A sum of squares for the XY model on a triangle with a tail

Each site has a spin ½ with Pauli matrices X, Y, Z, and a string is a product of these. Enclose the lowest eigenvalue E₀ of
  (a) H = X₁X₂ + X₁X₃ + X₂X₃ + X₃X₄ + 2Y₁Y₂ + 2Y₁Y₃ + 2Y₂Y₃ + 2Y₃Y₄
  (b) H = 3X₁X₂ + 3X₁X₃ + 3X₂X₃ + 2X₃X₄ + Y₁Y₂ + 2Y₁Y₃ + 2Y₂Y₃ + 2Y₃Y₄

Bounds are rounded outwards (lower ones down, upper ones up). Unless stated otherwise, percentages come from the rounded numbers as printed.

(a) Giving each term its own lowest eigenvalue, E₀ ≥ −12. The aim is to write the energy as a constant plus squares A†A, whose means cannot be negative. H is unchanged by the site permutation (1 2). Average the ground state over the group that this generates, and write ≃ between operators that then have equal means. Then H ≃ X₁X₂ + 2X₁X₃ + X₃X₄ + 2Y₁Y₂ + 4Y₁Y₃ + 2Y₃Y₄. In A†A, two strings with real coefficients leave a cross term only if they commute, and a relative factor i reverses that. Take
  A₁ = X₁X₃ + iZ₁Y₂X₃ + iX₁Y₂Z₃ − Z₁Z₃
    A₁†A₁ = 4 + 4Y₁Y₂ + 4Y₂Y₃ + 4Y₁Y₃ ≃ 4 + 4Y₁Y₂ + 8Y₁Y₃
  A₂ = Y₂Y₃ − iX₁Y₂Z₃ − Z₂Z₃ + Y₂Y₄
    A₂†A₂ = 4 + 2X₁X₃ + 2X₂X₃ + 2Y₃Y₄ + 2X₁X₂ ≃ 4 + 4X₁X₃ + 2Y₃Y₄ + 2X₁X₂
Let W = A₁†A₁ + A₂†A₂, and compare it with the energy term by term:
operator | coefficient in W | in 2H
X₁X₂ | 2 | 2
X₁X₃ | 4 | 4
X₃X₄ | 0 | 2
Y₁Y₂ | 4 | 4
Y₁Y₃ | 8 | 8
Y₃Y₄ | 2 | 4
1 | 4 + 4 = 8 | 0
So 2H ≃ W − 8 + 2X₃X₄ + 2Y₃Y₄. As ⟨W⟩ ≥ 0 and no string's mean exceeds 1 in size, E₀ ≥ (−8 − 2 − 2)/2 = −6.

For an upper bound, take these blocks side by side (unnormalized, with Z = 1 on ↑):
  |↑↓⟩ − |↓↑⟩ on sites 1 and 2, with ⟨X₁⟩ = ⟨Y₁⟩ = ⟨X₂⟩ = ⟨Y₂⟩ = 0, ⟨X₁X₂⟩ = ⟨Y₁Y₂⟩ = −1
  |↑↓⟩ − |↓↑⟩ on sites 3 and 4, with ⟨X₃⟩ = ⟨Y₃⟩ = 0, ⟨X₃X₄⟩ = ⟨Y₃Y₄⟩ = −1
A term's mean is the product of its parts' means in the blocks. This gives ⟨H⟩ = −1 − 1 + 2·(−1) + 2·(−1) = −6. The bounds meet, so E₀ = −6.

(b) Term by term, E₀ ≥ −18. Average as before. Then H ≃ 3X₁X₂ + 6X₁X₃ + 2X₃X₄ + Y₁Y₂ + 4Y₁Y₃ + 2Y₃Y₄. Take
  A₁ = X₁X₃ − X₂X₃ + iX₁Z₃Y₄ − iX₂Z₃Y₄
    A₁†A₁ = 4 − 4X₁X₂ + 4Y₃Y₄ − 4X₁X₂Y₃Y₄
  A₂ = 3 + 3Y₁Y₂ + 6Y₂Y₃ − iX₁Z₂Y₃ − 3iY₂Z₃X₄
    A₂†A₂ = 64 + 18Y₁Y₂ + 36Y₂Y₃ + 36Y₁Y₃ + 12X₁X₂ + 36X₃X₄ + 6X₁X₂X₃X₄ ≃ 64 + 18Y₁Y₂ + 72Y₁Y₃ + 12X₁X₂ + 36X₃X₄ + 6X₁X₂X₃X₄
  A₃ = 4Y₂Y₃ − 3iX₁Y₂Z₃ − 2iX₁Z₂Y₃ − 3Z₂Z₃ + 2Y₂Y₄
    A₃†A₃ = 42 + 36X₁X₃ + 34X₁X₂ + 36X₂X₃ + 16Y₃Y₄ + 8X₁X₂Y₃Y₄ ≃ 42 + 72X₁X₃ + 34X₁X₂ + 16Y₃Y₄ + 8X₁X₂Y₃Y₄
Let W = 6A₁†A₁ + 2A₂†A₂ + 3A₃†A₃:
operator | in W | in 36H
X₁X₂ | 6·(−4) + 2·12 + 3·34 = 102 | 108
X₁X₃ | 3·72 = 216 | 216
X₃X₄ | 2·36 = 72 | 72
Y₁Y₂ | 2·18 = 36 | 36
Y₁Y₃ | 2·72 = 144 | 144
Y₃Y₄ | 6·4 + 3·16 = 72 | 72
X₁X₂Y₃Y₄ | 6·(−4) + 3·8 = 0 | 0
X₁X₂X₃X₄ | 2·6 = 12 | 0
1 | 6·4 + 2·64 + 3·42 = 278 | 0
So 36H ≃ W − 278 + 6X₁X₂ − 12X₁X₂X₃X₄. Thus E₀ ≥ (−278 − 6 − 12)/36 = −74/9 ≥ −8.2223.

For an upper bound, take these blocks side by side:
  |↑↓⟩ − |↓↑⟩ on sites 1 and 2, with ⟨X₁⟩ = ⟨Y₁⟩ = ⟨X₂⟩ = ⟨Y₂⟩ = 0, ⟨X₁X₂⟩ = ⟨Y₁Y₂⟩ = −1
  |↑↓⟩ − |↓↑⟩ on sites 3 and 4, with ⟨X₃⟩ = ⟨Y₃⟩ = 0, ⟨X₃X₄⟩ = ⟨Y₃Y₄⟩ = −1
This gives ⟨H⟩ = 3·(−1) + 2·(−1) − 1 + 2·(−1) = −8.

Hence −8.2223 ≤ E₀ ≤ −8, a gap of 2.8% of the trial energy's depth below the spectrum's mean (at 0). Numerically (uncertified) E₀ ≈ −8.0000, so the lower bound has all of the slack. Of the unrounded lower bound's slack in the ground state, in shares rounded to add up, the squares in turn hold 0%, 100%, 0%, and the leftover terms 0%.